Flux 0 or π in the Hubbard model on a chain with four-rings and five sites per cell

Spin-½ electrons move on an infinite one-dimensional lattice with sites A, B, C, D and E in each cell. Each cell's bonds, with the far end's cell offset in brackets, are of two types:
  α: A–C, B–C, E–A(1), E–B(1)
  β: A–D, B–D, D–E, D–C(1)
Coordination numbers are 3 for A, B, C and E, and 4 for D.

  H = −Σ_bonds t T_ij + Σ_sites U d_i,

with T_ij = Σ_σ (c†_iσ c_jσ + h.c.), n_i = n_i↑ + n_i↓ and d_i = n_i↑ n_i↓. Here t = 1 and U = 2. In a second model t has the opposite sign on B–D and D–C(1), in every cell. Which has the lower ground-state energy per site e, at n = 1/5, 2/5, 4/5, 1 and 6/5 electrons per site?

Bounds are rounded outwards (lower ones down, upper ones up), and a tiny safety margin can shift even round values. Gaps come from the printed numbers.

Only the product of signs around a ring matters. The mean diagonal element of the k-th power of the matrix −t_ij sums closed walks of k steps. For k = 2 to 6 it is 3.2, 0, 25.6, 0 and 224 in the first model, and 3.2, 0, 12.8, 0 and 51.2 in the second, so rings of four sites tell them apart.

Lower bounds come from Anderson's argument. In a symmetry-averaged state equivalent terms have equal means, so one cell of H − μ Σ n_i has the same mean as any cluster operator h with the same total coefficient for each type of term. That mean is at least the lowest level of h over all particle numbers. The equivalent sites are A ~ B ~ C ~ E. In the second model the symmetries may change signs of c, so within a type a hopping on a reversed bond counts with a minus sign. The coefficients are optimized on the sites A0 B0 C0 D0, and then on A0 B0 C0 D0 E0 A1 B1 C1, there with T_ij and S_i·S_j allowed on further pairs (S_i the spin at i), in 22 s a point. Sites are named by position, so B1 is site B of cell 1. Upper bounds are from matrix-product states of bond dimension up to 56. The gap between the two is given relative to the energy that the upper bound gains over uncorrelated sites, filled at random so as to minimize just the on-site terms.

For the first model at n = 4/5, with sites numbered from 1 as listed, the coefficients on four sites, at μ = 0.43, round to
  h = −4(T_13 + T_23)/2 − 4(T_14 + T_24)/2 + 5.56(d_1 + d_2)/2 + 2.44 d_3 + 2 d_4 − 1.22(n_1 + n_2)/2 − 0.5 n_3 − 0.43 n_4.
With 0, 1, 2, … electrons the lowest levels are about 0.00, −4.54, −8.559, −8.543, −8.554, −7.24, −5.72, −0.27, 5.70. The proved minimum gives e ≥ [−8.5588 + 0.43 × 4]/5 ≥ −1.3678. A separate certificate, not shown, has less rounded coefficients, and its own minimum over all particle numbers gives −1.3672.

For the second, the coefficients on four sites, at μ = −1.37, round to
  h = −2 T_13 − 2 T_23 − 2 T_14 + 2 T_24 + 3.43 d_1 + 3.43 d_2 + 1.14 d_3 + 2 d_4 + 1.83 n_1 + 1.84 n_2 + 1.81 n_3 + 1.37 n_4.
The levels are about 0.00, −1.24, −2.24, −2.346, −2.339, 3.37, 9.24, 16.40, 23.70. The proved minimum gives e ≥ [−2.3462 − 1.37 × 4]/5 ≥ −1.5653. A separate certificate with less rounded coefficients gives −1.5645.

The table's other lower bounds, including all those on 8 sites, come from separate certificates that are not shown. Unless stated otherwise, what follows uses the better lower bound in each row.
n | model | lower bound, 4 sites | lower bound, 8 sites | upper bound | uncorrelated sites | gap
1/5 | first | −0.6473 | −0.6327 | −0.6040 | 0 | 4.8%
1/5 | second | −0.4620 | −0.4001 | −0.3999 | 0 | 0.050%
2/5 | first | −1.2293 | −1.0805 | −1.0312 | 0 | 4.8%
2/5 | second | −0.9215 | −0.8001 | −0.7999 | 0 | 0.025%
4/5 | first | −1.3672 | −1.0796 | −0.9917 | 0 | 8.9%
4/5 | second | −1.5645 | −1.3202 | −1.3173 | 0 | 0.22%
1 | first | −1.2804 | −0.9761 | −0.9040 | 0 | 8.0%
1 | second | −1.8046 | −1.1842 | −1.1776 | 0 | 0.56%
6/5 | first | −0.9672 | −0.6796 | −0.5917 | 0.4000 | 8.9%
6/5 | second | −1.1645 | −0.9202 | −0.9173 | 0.4000 | 0.22%

The second energy minus the first lies, at
  n = 1/5: between −0.4001 + 0.6040 = 0.2039 and −0.3999 + 0.6327 = 0.2328, so the first model is lower.
  n = 2/5: between −0.8001 + 1.0312 = 0.2311 and −0.7999 + 1.0805 = 0.2806, so the first model is lower.
  n = 4/5: between −1.3202 + 0.9917 = −0.3285 and −1.3173 + 1.0796 = −0.2377, so the second model is lower.
  n = 1: between −1.1842 + 0.9040 = −0.2802 and −1.1776 + 0.9761 = −0.2015, so the second model is lower.
  n = 6/5: between −0.9202 + 0.5917 = −0.3285 and −0.9173 + 0.6796 = −0.2377, so the second model is lower.
The 4-site bounds already decide n = 1/5 and 2/5. By continuity the two energies cross between n = 2/5 and 4/5.